Moment hierarchy for a Kitaev–Heisenberg-type model on the hyperhoneycomb lattice, K = (1, 1, 1, 1), J = 0.5

Spins 1/2 with Pauli matrices σ = (X, Y, Z) sit on the infinite hyperhoneycomb lattice (the three-coordinated net (10,3)-b). Its 3D cell has twelve sites (A1 to A4, B1 to B4, C1 to C4), and C4(0,0,1) is C4 shifted by (0,0,1) cells. Each cell's 18 bonds form four symmetry classes:
class 1, K₁ = 1: x-bonds A1–B1, A2–B2, A3–B3, A4–B4 (making dimers)
class 2, K₂ = 1: x-bonds C1–C4(0,0,1), C2–C3 (making dimers)
class 3, K₃ = 1: y-bonds A1–A2, A3–A4; z-bonds A1–A2(0,1,0), A3–A4(1,0,0) (making chains)
class 4, K₄ = 1: y-bonds B1–C1, B2–C2(1,0,0), B3–C3, B4–C4(0,1,0); z-bonds B1–C1(1,0,0), B2–C2, B3–C3(0,1,0), B4–C4 (making chains)
H = Σ K σᵞᵢσᵞⱼ + J Σ σᵢ·σⱼ counts each bond once, with J = 0.5. Here γ is the bond's own axis. Bound the ground-state energy per site, e.

Bounds and proved ranges are rounded outwards (lower ends down, upper ends up). Gaps and percentages come from the printed numbers.

Let k₁, k₂, k₃, k₄ be the means of ⟨σᵞσᵞ⟩ over each class and c₁, c₂, c₃, c₄ those of ⟨σ·σ⟩ over each class. Then e = (1/3)k₁ + (1/6)k₂ + (1/3)k₃ + (2/3)k₄ + (1/6)c₁ + (1/12)c₂ + (1/6)c₃ + (1/3)c₄. A symmetry that permutes the bonds' axes permutes X, Y and Z with them, by a rotation that includes time reversal if the permutation is odd. One bond is diagonal in Bell states, with levels −2.5, −0.5, 1.5, 1.5. Term by term, e ≥ −(3/2) × 2.5 = −3.7500.

Any state bounds e from above. These repeat a unit along the given cell vectors, perhaps with commuting or disjoint gates on top, so that interval arithmetic can evaluate them on the infinite lattice.
optimized unit | repeated by | e ≤
twelve unentangled spins | (1,0,0) (0,1,0) (0,0,1) | −1.25 + 10⁻⁶
twelve spins with 18 commuting gates exp(−iθSᶻSᶻ), one a bond, in local axes | (1,0,0) (0,1,0) (0,0,1) | −1.7382
two 12-site clusters | (1,1,0) (1,−1,0) (0,0,1) | −1.6561
two 12-site clusters joined by five 4-site and one 3-site gate | (1,1,0) (1,0,−1) (1,−1,0) | −1.7929

The matrix ⟨P†Q⟩ over any list of operators is positive semidefinite in every state. A ground state averaged over symmetries keeps its energy, so entries can be equated under translations and 8 point operations, and many vanish or coincide by spin symmetries and time reversal. Optimizing over the remaining entries, or moments, is a semidefinite program, whose dual certificate is verified in interval arithmetic. Lists are centred on A1, B1 and C1, with 1 included, and reach is the sum of an operator's sites' distances from the centre, in bonds. For example, with A1, B1, A2, A2(0,1,0) as sites 0 to 3, the matrix's real part includes
P \ Q | X₀ | X₁ | X₂ | iZ₀Y₂ | iZ₀Y₃
X₀ | 1 | k₁ | ⟨X₀X₂⟩ | k₃ | ⟨Y₀Y₃⟩
X₁ | k₁ | 1 | ⟨X₁X₂⟩ | 0 | 0
X₂ | ⟨X₀X₂⟩ | ⟨X₁X₂⟩ | 1 | −⟨Y₀Y₃⟩ | 0
iZ₀Y₂ | k₃ | 0 | −⟨Y₀Y₃⟩ | 1 | ⟨Y₂Y₃⟩
iZ₀Y₃ | ⟨Y₀Y₃⟩ | 0 | 0 | ⟨Y₂Y₃⟩ | 1

rung | operators added (how many at each centre) | moments | e ≥ | relative gap to −1.7929 | seconds
1 | X, Y, Z to reach 1 (12+12+12); H's own bond strings to reach 1 (9+9+9) | 25 | −2.1651 | 21% | <0.1
2 | X, Y, Z to reach 2 (30+30+30); H's own bond strings to reach 3 (27+27+27) | 372 | −2.1651 | 21% | <0.1
3 | other Pauli strings on bonds to reach 1 (18+18+18) | 372 | −2.0917 | 17% | <0.1
4 | products of spins two steps apart to reach 2 (81+81+81) | 1117 | −2.0334 | 13% | 0.5
5 | three-spin products to reach 2 (81+81+81) | 1117 | −2.0271 | 13% | 0.4
6 | X, Y, Z to reach 3 (66+66+66); H's own bond strings to reach 5 (63+63+63); other Pauli strings on bonds to reach 3 (54+54+54); three-spin products to reach 3 (243+243+243) | 5756 | −1.9368 | 8.0% | 23
Three-spin products live on connected triples.

Starting from rung 5's −2.0271, each group of operators is either dropped or extended by one shell, and the extensions' gains were used to choose rung 6:
operators | e ≥ if dropped | next reach (how many) | moments | e ≥ if extended
X, Y, Z | −2.0271 | 3 (66+66+66) | 2162 | −1.9815
H's own bond strings | −2.0316 | 5 (63+63+63) | 2869 | −1.9915
other Pauli strings on bonds | −2.0271 | 3 (54+54+54) | 1879 | −1.9692
products of spins two steps apart | −2.0834 | not run | – | –
three-spin products | −2.0334 | 3 (243+243+243) | 1879 | −1.9387
Dropping products of spins two steps apart costs most, 0.0563 or 24% of that rung's gap. Of the extensions that were run, that of three-spin products gains most, 0.0884 or 38% of that rung's gap. Adding other Pauli strings on bonds gained 0.0734 at first, but none of that is lost by dropping them now.

Rung 6 raises the −3.7500 found by hand to −1.9368, with a separate certificate that isn't printed. So −1.9368 ≤ e ≤ −1.7929, which is 0.5429 to 0.6868 below the unentangled state's −1.25. Minimizing and maximizing a mean under rung 5 and e ≤ −1.7929 bounds it too.
symmetry-averaged mean | rung 6, uncertified | best trial state | proved range
k₁ | −0.527 | −0.398 | −0.924 to 0.043
k₂ | −0.527 | −0.394 | −0.944 to 0.325
k₃ | −0.527 | −0.533 | not run
k₄ | −0.527 | −0.530 | not run
c₁ | −1.529 | −1.489 | not run
c₂ | −1.529 | −1.494 | not run
c₃ | −1.529 | −1.390 | not run
c₄ | −1.529 | −1.379 | −1.915 to −0.556

At other values of J, rung 5 and a state with commuting gates, its repeating unit and angles chosen afresh for each row, give these bounds, beside some of the rung's uncertified means:
J | e ≥ | e ≤ | relative gap | c₁ | c₂ | c₃ | c₄
−0.1 | −0.9129 | −0.7749 | 18% | 0.42 | 0.42 | 0.42 | 0.42
0.1 | −1.0831 | −0.9182 | 18% | −1.54 | −1.54 | −1.54 | −1.54
0.3 | −1.5521 | −1.3261 | 17% | −1.58 | −1.58 | −1.58 | −1.58
0.7 | −2.5047 | −2.1518 | 16% | −1.59 | −1.59 | −1.59 | −1.59
0.9 | −2.9836 | −2.5660 | 16% | −1.60 | −1.60 | −1.60 | −1.60
1.3 | −3.9433 | −3.3953 | 16% | −1.60 | −1.60 | −1.60 | −1.60